Is there a gap in a four-state chain with the move 12 ↔ 21 ↔ 30?

Each site of an infinite chain has the states |0⟩, |1⟩, |2⟩, |3⟩, and H = Σhᵢ, where hᵢ acts on 2 consecutive sites as P₁ + P₂, with orthogonal projectors on
P₁: 2|12⟩ − |21⟩ + |30⟩
P₂: the span of |11⟩, |22⟩
Bound Δ, the infimum of the positive spectrum over all finite defects and domain walls between zero-energy states.

All bounds are rounded outwards (lower ones down, upper ones up). The percentage width comes from the printed bounds.

The moves conserve the counts N(1) − N(2) and N(1) + N(3). Up to period 3, the repeating patterns on which no term acts are 0, 3, 01, 02, 13, 23, 001, 002, 031, 032, 133 and 233.

Upper bounds. H maps a finite defect in such patterns only to other shapes and positions of it, and any positive level among these is at least Δ. A search of thousands of defects for low levels gave these examples:
- …333 000…, …333 12 000… and …333 21 000… form a closed class, which stays in place. On it 6H = [[1,2,−1], [2,4,−2], [−1,−2,1]]. Here there are 2 zero modes, and the next level is 1.
- …000 13 000…, …000 112 000…, …000 121 000…, …000 211 000… and …000 301 000… form a closed class, which stays in place. On it 6H = [[1,2,−1,0,0], [2,10,−2,0,0], [−1,−2,5,−2,2], [0,0,−2,7,−1], [0,0,2,−1,1]]. Here there is 1 zero mode, and the next level is at most 0.1019, a root of 18x⁴ − 72x³ + 91x² − 38x + 3.
- …333 0113 000… belongs to a closed class of 41 shapes, which stays in place. Here the lowest level is at most 0.06336.
- …333 023 0101… reaches 63 shapes. Keeping 3, 10, 40, 63 of them, always adding the narrowest neighbour (widths up to 4, 5, 6, 6), and minimizing ⟨H²⟩/⟨H⟩, which ignores zero modes, gives Δ ≤ 0.815, 0.295, 0.119, 0.0607.

On 3 sites, h₁+h₂ splits the strings on which it acts into connected classes:
011 (and 7 more with this spectrum): 1
012 021 030 (and 3 more with this spectrum): [[4,−2,2], [−2,1,−1], [2,−1,1]]/6, eigenvalues 0 (×2), 1
111 (and 1 more with this spectrum): 2
112 121 130 211 301 (and 1 more with this spectrum): [[10,−2,2,0,0], [−2,5,−1,−2,2], [2,−1,1,0,0], [0,−2,0,7,−1], [0,2,0,−1,1]]/6, characteristic polynomial x(18x⁴ − 72x³ + 91x² − 38x + 3), eigenvalues 0, 0.102, 0.629, 1.37, 1.90

Lower bounds. Let εₘ be the least nonzero level of m consecutive terms with open ends. Terms more than 1 apart commute, so their products are ≥ 0, and ‖h‖ ≤ 1. Squaring the block and adding its translates, as Knabe did, then gives Δ ≥ (mεₘ − 1)/(m − 1), which no length below makes positive. More flexibly, a semidefinite program makes Σᵢⱼhᵢhⱼ/(m − |i − j|) − γΣhᵢ/m + Y⊗1 − 1⊗Y ≥ 0 on the block, where Y acts on the excited states of m − 1 terms, within each class of strings that they connect. Over all translates Y cancels and only distant products are missing, so H² ≥ γH and Δ ≥ γ.
m | largest matrix | εₘ ≥ | in the class of | unknowns in Y | γ | seconds
2 | 5 | 0.1018 | 112 | 3 | fails (≈ −0.63) | 0.02
3 | 13 | 0.0860 | 1122 | 34 | fails (≈ −0.054) | 0.05
4 | 25 | 0.0664 | 11122 | 266 | 0.0261 | 1
5 | 63 | 0.0606 | 111222 | 1862 | 0.0324 | 8

What mattered at m = 5. Each version of that inequality is limited by a worst block state (uncertified), whose products at distance 0, 1, … add up to about the best γ, in units of its energy. With Y = 0 it has 13, 25, 24, 25, 13% of its energy on successive terms, whereas Y forces equal shares.
version | % of its energy in the leading parts of h | products by distance | γ
Y = 0 | P₁: 53, P₂: 47 | 1.000, −1.204, 0.040, 0.004, 0.0002 | none
no products beyond distance 1 | P₁: 59, P₂: 41 | 1.000, −1.281 | none
full | P₁: 56, P₂: 44 | 1.0000, −1.0158, 0.0456, 0.0027, 0.0001 | 0.0324

So 0.0324 ≤ Δ ≤ 0.0607, a width of 47% of the upper bound.